Temple and Schur bounds for Fe₃ as a sulfide-bridged linear trimer

All 3 sites are Fe²⁺ (s = 2). H = Σ J Sᵢ·Sⱼ over 3 bonds (model values, cm⁻¹):
J = 180 on 1–3
J = 100 on 1–2
J = 80 on 2–3
Bound E(S), the lowest energy of total spin S, and find the ground state's spin.

Bounds are rounded outwards (lower ones down, upper ones up), and the terms of Schur's sum are rounded up. Errors and differences come from the printed numbers.

With S(…) summing spins, H is H₀ = 180 S₁·S₃ + 80 S(1,3)·S₂ plus V = 20 S₁·S₂. If S(1,3) has spin a, H₀ has Kambe's levels ε = 50 a(a+1) + 40 S(S+1) − 1320. Also 20 S₁·S₂ ≥ −20×2×(2 + 1) = −120.

By Weyl, a sector's nth level is at least its nth ε − 120; ρ is this bound for n = 2. Its first Kambe state has ⟨H⟩ = η ≥ E, where each bond of V adds J × projection factors × the dot product of the groups it joins. V's squared elements w to other states follow from 6j symbols, and only nonzero ones are listed. Temple gives E ≥ η − Σw/(ρ − η) if η < ρ. The Schur complement gives E ≥ L if L < ρ and Σ w/(ε − 120 − L) ≤ η − L.

S = 1, 3 multiplets: a = 1 at ε = −1140, 2 at −940, 3 at −640.
  η = −1140 + 20×(1/2)×(−3) = −1170, and ρ = −1060.
  To a = 2 at −940: w = 20²×63/20 = 1260
  Temple: E ≥ −1170 − 1260/110 ≥ −1181.46.
  Schur: L = −1180.46 works, as 1260/120.46 ≤ 10.46 ≤ 10.46.

S = 0, 1 multiplet: a = 2 at ε = −1020.
  η = −1020 + 20×(1/2)×(−6) = −1080, which is E.

S = 2, 5 multiplets: a = 0 at ε = −1080, 1 at −980, 2 at −780, 3 at −480, …
  η = −1080 + 0 = −1080, and ρ = −1100.
  To a = 1 at −980: w = 20²×12 = 4800
  Temple fails, as η ≥ ρ.
  Schur: L = −1160.01 works, as 4800/60.01 ≤ 79.987 ≤ 80.01.

Diagonalization certifies −1176.7963 ≤ E(1) ≤ −1176.7962. Errors from that upper end, relative to η − E ≈ −1170 + 1176.7962 = 6.7962, with Schur and Ritz keeping the lowest Kambe states exactly:
  Weyl: ≥ −1260 (1224%)
  Temple: ≥ −1181.46 (69%)
  1 state: ≥ −1180.46 (54%), ≤ −1170 (100%)
  2 states: ≥ −1176.8011 (0.072%), ≤ −1176.747 (0.72%)
With the true second level, about −985.58, in place of ρ, Temple's formula would give −1170 − 1260/184.42 ≈ −1176.832, an error of 0.53%.

For other spins Weyl gives E(3) ≥ −860 from a = 1, E(4) ≥ −340 from a = 2, E(5) ≥ 360 from a = 3, and no less for the rest. So S = 1 is lowest, by between −1160.01 + 1176.7962 = 16.7862 and −1080 + 1176.7963 = 96.7963 cm⁻¹.